Temple and Schur bounds for Mn₄ as a cubane

All 4 sites are Mn²⁺ (s = 5/2). H = Σ J Sᵢ·Sⱼ over 6 bonds (model values, cm⁻¹):
J = 4 on 1–2, 1–4, 2–3
J = 3 on 3–4
J = 2 on 1–3, 2–4
Bound E(S), the lowest energy of total spin S, and find the ground state's spin.

Bounds are rounded outwards (lower ones down, upper ones up), and the squared elements w and the terms of Schur's sum are rounded up. Errors and differences come from the printed numbers.

With S(…) summing spins, H is H₀ = 2 S₁·S₃ + 2 S₂·S₄ + 4 S(1,3)·S(2,4) plus V = −S₃·S₄. If S(1,3) and S(2,4) have spins a and b, H₀ has Kambe's levels ε = −a(a+1) − b(b+1) + 2 S(S+1) − 35. Also −S₃·S₄ ≥ −(5/2)×(5/2) = −6.25.

By Weyl, a sector's nth level is at least its nth ε − 6.25; ρ is this bound for n = 2. Its first Kambe state has ⟨H⟩ = η ≥ E, where each bond of V adds J × projection factors × the dot product of the groups it joins. V's squared elements w to other states follow from 6j symbols, and only nonzero ones are listed. Temple gives E ≥ η − Σw/(ρ − η) if η < ρ. The Schur complement gives E ≥ L if L < ρ and Σ w/(ε − 6.25 − L) ≤ η − L.

S = 0, 6 multiplets: (a, b) = (5, 5) at ε = −95, (4, 4) at −75, (3, 3) at −59, (2, 2) at −47, …
  η = −95 − 1×(1/2)×(1/2)×(−30) = −87.5, and ρ = −81.25.
  To (4, 4) at −75: w < 1.9098
  Temple: E ≥ −87.5 − 1.9098/6.25 ≥ −87.806.
  Schur: L = −87.792 works, as 1.9098/6.542 ≤ 0.29193 ≤ 0.292.

S = 1, 15 multiplets: (a, b) = (5, 5) at ε = −91, (4, 5) at −81, (5, 4) at −81, (4, 4) at −71, …
  η = −91 − 1×(1/2)×(1/2)×(−29) = −83.75, and ρ = −87.25.
  To (4, 5) at −81: w = 3/8 = 0.375
  To (5, 4) at −81: w = 3/8 = 0.375
  To (4, 4) at −71: w < 1.834
  Temple fails, as η ≥ ρ.
  Schur: L = −87.463 works, as 0.375/0.213 + 0.375/0.213 + 1.834/10.213 ≤ 1.7606 + 1.7606 + 0.1796 = 3.7008 ≤ 3.713.

S = 2, 21 multiplets: (a, b) = (5, 5) at ε = −83, (4, 5) at −73, (5, 4) at −73, (3, 5) at −65, …
  η = −83 − 1×(1/2)×(1/2)×(−27) = −76.25, and ρ = −79.25.
  To (4, 5) at −73: w < 1.084
  To (5, 4) at −73: w < 1.084
  To (4, 4) at −63: w < 1.686
  Temple fails, as η ≥ ρ.
  Schur: L = −79.876 works, as 1.084/0.626 + 1.084/0.626 + 1.686/10.626 ≤ 1.7317 + 1.7317 + 0.1587 = 3.6221 ≤ 3.626.

Diagonalization certifies −87.609710 ≤ E(0) ≤ −87.609709. Errors from that upper end, relative to η − E ≈ −87.5 + 87.609709 = 0.109709, with Schur and Ritz keeping the lowest Kambe states exactly:
  Weyl: ≥ −101.25 (12433%)
  Temple: ≥ −87.806 (179%)
  1 state: ≥ −87.792 (166%), ≤ −87.5 (100%)
  2 states: ≥ −87.61023 (0.47%), ≤ −87.6084 (1.2%)
  3 states: ≥ −87.609713 (<0.01%), ≤ −87.609698 (0.010%)
With the true second level, about −70.347, in place of ρ, Temple's formula would give −87.5 − 1.9098/17.153 ≈ −87.6113, an error of 1.5%.

For other spins Weyl gives E(3) ≥ −77.25 from (5, 5), E(4) ≥ −61.25 from (5, 5), E(5) ≥ −41.25 from (5, 5), and no less for the rest. So S = 0 is lowest, by between −87.463 + 87.609709 = 0.146709 and −83.75 + 87.60971 = 3.85971 cm⁻¹.